Band bottom of a base-centred orthorhombic array of quantum dots with space group Cmcm

A particle in the infinite continuum has H = −∇²/(4π²) + V. The cell is spanned by perpendicular vectors of lengths 1, 1.25 and 1.5, with the extra translation (1/2, 1/2, 0). With centres in fractional coordinates, V = −0.5 in balls of radius 0.31 centred at (0, 0.45, 1/4) and (0, 0.55, 3/4); and V = 0 elsewhere. Bound its least energy E₀.

Bounds are rounded outwards (lower ones down, upper ones up), and each term in a sum's upper bound is rounded up. Percentage widths come from the printed numbers.

The balls fill f = 4×(4π/3)×0.31³/1.875 ≈ 0.26621 of the cell. So ⟨V⟩ ≈ −0.13311, its variance is σ² ≈ 0.04884, and −0.5 ≤ E₀ ≤ −0.1331. Wave vectors are listed in the reciprocal basis, so exp(2πi G·r) is periodic for integers G = (h, j, l) with h + j even, and |G|² = h² + 0.64j² + (4/9)l². The ground state is periodic, and every wave but the constant has kinetic energy t = |G|² ≥ 4/9. Temple's bound is ⟨V⟩ − σ²/(4/9 − 0.5 − ⟨V⟩) ≥ −0.763, no better than min V. Capping all those t at 4/9 lowers H to 4/9 + V minus 4/9 times the projector on the constant. So E is a lower bound if 4/9 + V − E is positive, with harmonic mean at least 4/9. At E = −0.2726 that mean is 1/(0.26621/(4/9 − 0.2274) + 0.73379/(4/9 + 0.2726)) ≈ 0.44447.

The Fourier coefficients are V(G) = V f F S, where F = 3(sin x − x cos x)/x³ at x = 2π|G| × radius, and S is the mean of exp(−2πi G·r) over the centres. Let w sum |V(G)|² over a set of equivalent G, so that by Parseval the w total σ². Among the first shells, it vanishes for (0, 0, 1) and (0, 0, 3). Off the constant, H ≥ t − 0.5, so by the Schur complement any E below −1/18 with Σ w/(t − 0.5 − E) ≤ ⟨V⟩ − E is a lower bound. Try E = −0.1589, with F and w calculated from unrounded values:

G | count | t | x | F | S | w | w/(t − 0.3411) ≤
(1, 1, 0) | 4 | 1.64 | 2.49 | 0.501 | −0.951 | 0.01610 | 0.01240
(0, 0, 2) | 2 | 16/9 | 2.60 | 0.469 | −1 | 0.007801 | 0.00543
(1, 1, 1) | 8 | 469/225 | 2.81 | 0.403 | −0.309 | 0.00219 | 0.00126
(0, 2, 0) | 2 | 2.56 | 3.12 | 0.311 | 0.809 | 0.00225 | 0.00102
(0, 2, 1) | 4 | 676/225 | 3.38 | 0.238 | 0.588 | 0.00139 | 0.00053
(1, 1, 2) | 8 | 769/225 | 3.60 | 0.179 | 0.951 | 0.004103 | 0.00134
(2, 0, 0) | 2 | 4 | 3.90 | 0.109 | 1 | 0.000424 | 0.00012

The remaining 0.01458, or 30% of σ², has t ≥ 976/225 and adds at most 0.00365. The total, 0.02575, is under ⟨V⟩ − E ≥ 0.02579, so E₀ ≥ −0.1589, which beats −0.2726.

In real space, cut out a ball of radius 0.38 around each dot, with a free (Neumann) wall, which can only lower the energy. These don't overlap, and H ≥ 0 between them. At E = −0.2815 the radial solution sin(qr)/r has q ≈ 2.937, no node, and u′/u ≈ −0.94 at r = 0.31. The outer solution, with decay rate 3.334 and no slope at the wall, has the lower value −0.95 there. Joined, they make a positive u with Hu ≥ Eu, so E₀ ≥ −0.2815, which is no better than −0.1589.

Now keep all waves below t = Λ, and write [g] for a function's matrix in them. Schur's bound subtracts ([V²] − [V]²)/(Λ − 0.5 − E) from [V]. Capping the kinetic energy at Λ replaces [V] by [1/(Λ + V − E)]⁻¹ − Λ + E, since a positive g is at least [1/g]⁻¹. Either way, E is a lower bound if t plus that matrix has no eigenvalue below E.

waves | Λ | Ritz (upper) | Schur | capped | width/(⟨V⟩ − E₀) | time
1 | 4/9 | −0.13 | −0.32 | −0.28 | 729% | 3 ms
17 | 2.56 | −0.149 | −0.162 | −0.160 | 53% | 3 ms
43 | 5.64 | −0.1528 | −0.1558 | −0.1557 | 14% | 5 ms
157 | 11.4 | −0.15350 | −0.15438 | −0.15436 | 4.2% | 25 ms
399 | 21.9 | −0.15362 | −0.15400 | −0.15399 | 1.8% | 0.2 s
983 | 40.3 | −0.15370 | −0.15385 | −0.15385 | 0.73% | 2.4 s

So −0.15385 ≤ E₀ ≤ −0.15370. The table's percentages take ⟨V⟩ − E₀ as 0.02059. From 157 waves on, the width falls about as Λ^−1.4. The Ritz state has kinetic energy 0.022, and 35% of its weight in the balls, which fill 27%.

Second-order perturbation theory has Σw/t ≈ 0.00982 + 0.00439 + 0.00105 + 0.00088 + 0.00046 + 0.00120 + 0.00011, plus at most 0.00337. Its energy, in [−0.1544, −0.1510], isn't placed on either side of E₀ by these bounds.

At other strengths:

V scaled by | ⟨V⟩ | capped, one wave | E₀ from 399 waves
−1 | 0.1331 | 0.0674 | [0.11588, 0.11618]
0.25 | −0.0333 | −0.0411 | [−0.03450, −0.03447]
1 | −0.1331 | −0.2726 | [−0.15399, −0.15362]
4 | −0.5324 | −1.6952 | [−0.9213, −0.9152]